Ising model on the triangular lattice, with J₁, J₃, W and h

The infinite triangular lattice consists of the integer points (x, y), with metric R² = x² + xy + y². Each site has a spin σ = ±1, and H = Σ J σᵢσⱼ + Σ W σᵢσⱼσₖ − Σ h σᵢ, counting each pair once, with couplings labelled by symmetry class. W acts on every image of the triangle (0,0), (1,0), (1,1) (6 per site).

class | R² | example | pairs per site
1 | 1 | (0,0) to (1,0) | 3
3 | 4 | (0,0) to (2,0) | 3

Bound the ground-state energy per site, E₀, for (J₁, J₃, W, h) = (3, 1, −1, 1), (3, 1, 1, 2), (3, 1, 1, 10), (3, 1, 1, 32) and (3, 3, 1, 36).

With spatial averages M = ⟨σ⟩, C = ⟨σᵢσⱼ⟩ and T = ⟨σᵢσⱼσₖ⟩, the energy per site is E = 3J₁C₁ + 3J₃C₃ + 6WT − hM. An inequality that holds in every state of a small cluster can be averaged over all the cluster's symmetry images. That makes it a linear constraint on these moments in any configuration, periodic or not. Below, a, b, c, … are the values on a cluster's sites, in order, and brackets give the classes of their pairs. Each step adds a constraint that the last optimum violates, and minimizes E again. The steps were picked from a wider search, with the final certificate known.

For (3, 1, −1, 1), E = −M + 9C₁ + 3C₃ − 6T. Term by term, E ≥ −19 at the moments (M, C₁, C₃, T) = (1, −1, −1, 1).
On the pair a (0,0), b (2,0) [in class 3], L₁ = ⟨(1−a)(1−b)⟩ = 1 − 2M + C₃ ≥ 0. It was −2 at the last optimum; now linear programming gives E ≥ −18 at (0, −1, −1, 1).
On the equilateral triangle a (0,0), b (1,0), c (0,1) [all pairs in class 1], ⟨(a+b+c)²⟩ = 3 + 6C₁ ≥ 1, as the sum is odd, so L₂ = 1 + 3C₁ ≥ 0. It was −2; now E ≥ −12 at (0, −1/3, −1, 1).
On (0,0), (2,0), (0,2) [all pairs in class 3], (a+b+c)² ≥ 1 gives L₃ = 1 + 3C₃ ≥ 0. It was −2; now E ≥ −31/3 at (1/3, −1/3, −1/3, 1).
On (0,0), (1,0), (1,1), add these lines, whose means follow the arrows:
  −(a + c) → −2M
  ab + bc → 2C₁
  −2abc → −2T
Over 2³ states the least sum is −2, so L₄ = 1 − M + C₁ − T ≥ 0. It was −2/3; now E ≥ −29/3 at (−1/3, −1/3, −1/3, 1).
On the rhombus a (0,0), b (1,0), c (0,1), d (1,1), add:
  bc → C₁
  −(abd + acd) → −2T
Over 2⁴ states the least sum is −1, so L₅ = 1 + C₁ − 2T ≥ 0. It was −4/3; now E ≥ −19/3 at (1/3, −1/3, −1/3, 1/3).
The certificate is E + 19/3 = (1/2)L₁ + 2L₂ + (5/6)L₃ + 3L₅, in which no term is negative. From above, a search of periodic cells suggests σ = −1 only where x − y ≡ 0 mod 3 (3-site √3×√3 cell). Per cell 6 of 9 and 6 of 9 pairs are antiparallel, which matches the optimum, so E₀ = −19/3.
Relative to the ordering energy (a uniformly random configuration’s energy minus this one’s), 19/3, the gap went 200%, 184%, 89%, 63%, 53%, 0, and dropping one constraint reopens it to 58% (L₂), 26% (L₃) or 53% (L₅). Dropping just L₁ costs nothing. For general couplings the multipliers are h/2 on L₁, J₁ + W on L₂, (6J₃ − h)/6 on L₃ and −3W on L₅. Varying h alone, the proof holds for 0 ≤ h ≤ 6.

For (3, 1, 1, 2), E = −2M + 9C₁ + 3C₃ + 6T. With L₁ to L₅, E ≥ −32/3 at (1/3, −1/3, −1/3, −1).
On the sites of L₅, add:
  bc → C₁
  abd + acd → 2T
Over 2⁴ states the least sum is −1, so L₆ = 1 + C₁ + 2T ≥ 0. It was −4/3; now E ≥ −20/3 at (1/3, −1/3, −1/3, −1/3).
On the sites of L₅, add:
  −(b + c) → −2M
  2bc + ab + ac + bd + cd → 6C₁
  abd + acd → 2T
Over 2⁴ states the least sum is −2, so L₇ = 1 − M + 3C₁ + T ≥ 0. It was −2/3; now E ≥ −16/3 at (−1/3, −1/3, −1/3, −1/3).
The certificate is E + 16/3 = (1/3)L₂ + L₃ + 2L₆ + 2L₇. Take σ = +1 only where x − y ≡ 0 mod 3 (3-site √3×√3 cell). Per cell 6 of 9 and 6 of 9 pairs are antiparallel, which matches the optimum, so E₀ = −16/3.
Relative to the ordering energy, 16/3, the gap went 100%, 25%, 0, and dropping one constraint reopens it to 5.0% (L₂), 38% (L₃), 50% (L₆) or 25% (L₇). As T = −1/3 − (1/6)L₂ + (1/2)L₆, any configuration within ε of E₀ has −1/3 − (1/2)ε ≤ T ≤ −1/3 + (1/4)ε.

For (3, 1, 1, 10), E = −10M + 9C₁ + 3C₃ + 6T. With L₁ to L₇, E ≥ −44/5 at (1, 1/5, 1, −3/5).
On (0,0), (1,0) [in class 1], L₈ = ⟨(1−a)(1−b)⟩ = 1 − 2M + C₁ ≥ 0. It was −4/5; now E ≥ −8 at (1/2, 0, 0, −1/2).
On a (0,0), b (1,0), c (2,0), d (0,1), e (1,1), add:
  −(d + e) − 2(a + b + c) → −8M
  ab + ad + bc + bd + be + ce → 6C₁
  2ac → 2C₃
  abe + ade + bcd + cde → 4T
Over 2⁵ states the least sum is −4, so L₉ = 2 − 4M + 3C₁ + C₃ + 2T ≥ 0. It was −1; now E ≥ −35/6 at (1/12, −1/6, −1/3, −5/12).
On a (0,0), b (2,0), c (0,1), d (1,1), add:
  ab → C₃
  acd + bcd → 2T
Over 2⁴ states the least sum is −1, so L₁₀ = 1 + C₃ + 2T ≥ 0. It was −1/6; now E ≥ −52/9 at (1/9, −5/27, −1/3, −1/3).
On the centred hexagon a (1,0), b (2,0), c (0,1), d (1,1), e (2,1), f (0,2), g (1,2), add:
  −4(a + b + c + e + f + g) − 12d → −36M
  5(ad + bd + cd + de + df + dg) + 2(ab + ac + be + cf + eg + fg) → 42C₁
  3(ag + bf + ce) → 9C₃
  2(abc + abe + acf + ade + adf + bcd + bdg + beg + cdg + cfg + def + efg) → 24T
Over 2⁷ states the least sum is −21, so L₁₁ = 7 − 12M + 14C₁ + 3C₃ + 8T ≥ 0. It was −16/27; now E ≥ −28/5 at (1/5, −1/15, −1/3, −1/3).
The certificate is E + 28/5 = (1/10)L₃ + (8/5)L₉ + (1/5)L₁₀ + (3/10)L₁₁. Take σ = −1 only where x − y ≡ 0, 1 mod 5 (5-site cell). Per cell 8 of 15 and 10 of 15 pairs are antiparallel, which matches the optimum, so E₀ = −28/5.
Relative to the ordering energy, 28/5, the gap went 57%, 43%, 4.2%, 3.2%, 0, and dropping one constraint reopens it to 2.0% (L₃), 12% (L₉), 1.2% (L₁₀) or 3.2% (L₁₁). The simpler choice of σ = −1 only where x − y ≡ 0 mod 3 (3-site √3×√3 cell) has moments (1/3, −1/3, −1/3, 1/3), so the certificate's nonzero term is L₁₀ = 4/3, and it lies (1/5)·(4/3) = 4/15 above the lower bound.

For (3, 1, 1, 32), E = −32M + 9C₁ + 3C₃ + 6T. With L₁ to L₁₁, E ≥ −26 at (1, 1, 1, −1).
On the sites of L₄, add:
  −(a + c) → −2M
  −(ab + bc) → −2C₁
  2abc → 2T
Over 2³ states the least sum is −2, so L₁₂ = 1 − M − C₁ + T ≥ 0. It was −2; now E ≥ −18 at (3/5, 1/5, 1/5, −1/5).
On a (1,−1), b (0,0), c (1,0), d (2,0), e (0,1), f (1,1), add:
  −e − 3(a + b + c + d + f) → −16M
  ab + bc + cf + df → 4C₁
  2(af + bd) → 4C₃
  2acd + abe + ace + bcf + bef + cde + def → 8T
Over 2⁶ states the least sum is −8, so L₁₃ = 2 − 4M + C₁ + C₃ + 2T ≥ 0. It was −2/5; now E ≥ −52/3 at (2/3, 1/3, 1/3, 0).
On the sites of L₁₁, add:
  −2d − 3(a + b + c + e + f + g) → −20M
  2(ag + bf + ce) → 6C₃
  abc + abe + acf + ade + adf + bcd + bdg + beg + cdg + cfg + def + efg → 12T
Over 2⁷ states the least sum is −10, so L₁₄ = 5 − 10M + 3C₃ + 6T ≥ 0. It was −2/3; now E ≥ −118/7 at (5/7, 3/7, 3/7, 1/7).
The certificate is E + 118/7 = (6/7)L₁ + (75/7)L₈ + (12/7)L₁₂ + (5/7)L₁₄. Take σ = −1 only where 2x − y ≡ 0 mod 7 (7-site √7×√7 cell). Per cell 6 of 21 and 6 of 21 pairs are antiparallel, which matches the optimum, so E₀ = −118/7.
Relative to the ordering energy, 118/7, the gap went 54%, 6.8%, 2.8%, 0, and dropping one constraint reopens it to 6.8% (L₁), 42% (L₈), 6.8% (L₁₂) or 2.8% (L₁₄). As C₃ = 3/7 + (4/7)L₁ − (6/7)L₈ − (6/7)L₁₂ + (1/7)L₁₄, any configuration within ε of E₀ has 3/7 − (1/2)ε ≤ C₃ ≤ 3/7 + (2/3)ε.

For (3, 3, 1, 36), E = −36M + 9C₁ + 9C₃ + 6T. With L₁ to L₁₄, E ≥ −18 at (1/2, 0, 0, 0).
On a (0,0), b (1,0), c (2,0), d (0,1), e (1,1), f (0,2), add:
  −2(b + d + e) − 4(a + c + f) → −18M
  ab + ad + bc + ce + df + ef → 6C₁
  2(ac + af + cf) → 6C₃
  abe + ade + bcd + bdf + bef + cde → 6T
Over 2⁶ states the least sum is −8, so L₁₅ = 4 − 9M + 3C₁ + 3C₃ + 3T ≥ 0. It was −1/2; now E ≥ −88/5 at (3/5, 1/5, 1/5, 1/15).
The certificate is E + 88/5 = (24/5)L₁ + (33/5)L₈ + (3/5)L₁₄ + (4/5)L₁₅. Take σ = −1 only where x − y ≡ 0 mod 5 (5-site cell). Per cell 6 of 15 and 6 of 15 pairs are antiparallel, which matches the optimum, so E₀ = −88/5.
Relative to the ordering energy, 88/5, the gap went 2.3%, 0, and dropping one constraint reopens it to 36% (L₁), 25% (L₈), 2.3% (L₁₄) or 2.3% (L₁₅). For general couplings the multipliers are (12J₃ + 3h − 18J₁ − 42W)/10 on L₁, (3h − 3J₁ − 18J₃ − 12W)/5 on L₈, (6W + h − 6J₁ − 6J₃)/10 on L₁₄ and (6J₁ + 6J₃ + 4W − h)/5 on L₁₅. Varying h alone, the proof holds for 30 ≤ h ≤ 40. Below 30 the structure is beaten by σ = −1 only where x − y ≡ 0 mod 3 (3-site √3×√3 cell), with moments (1/3, −1/3, −1/3, 1/3). Above 40 it is beaten by σ = −1 only where 2x − y ≡ 0 mod 7 (7-site √7×√7 cell), with moments (5/7, 3/7, 3/7, 1/7).

The searches whose results were kept took 1 s.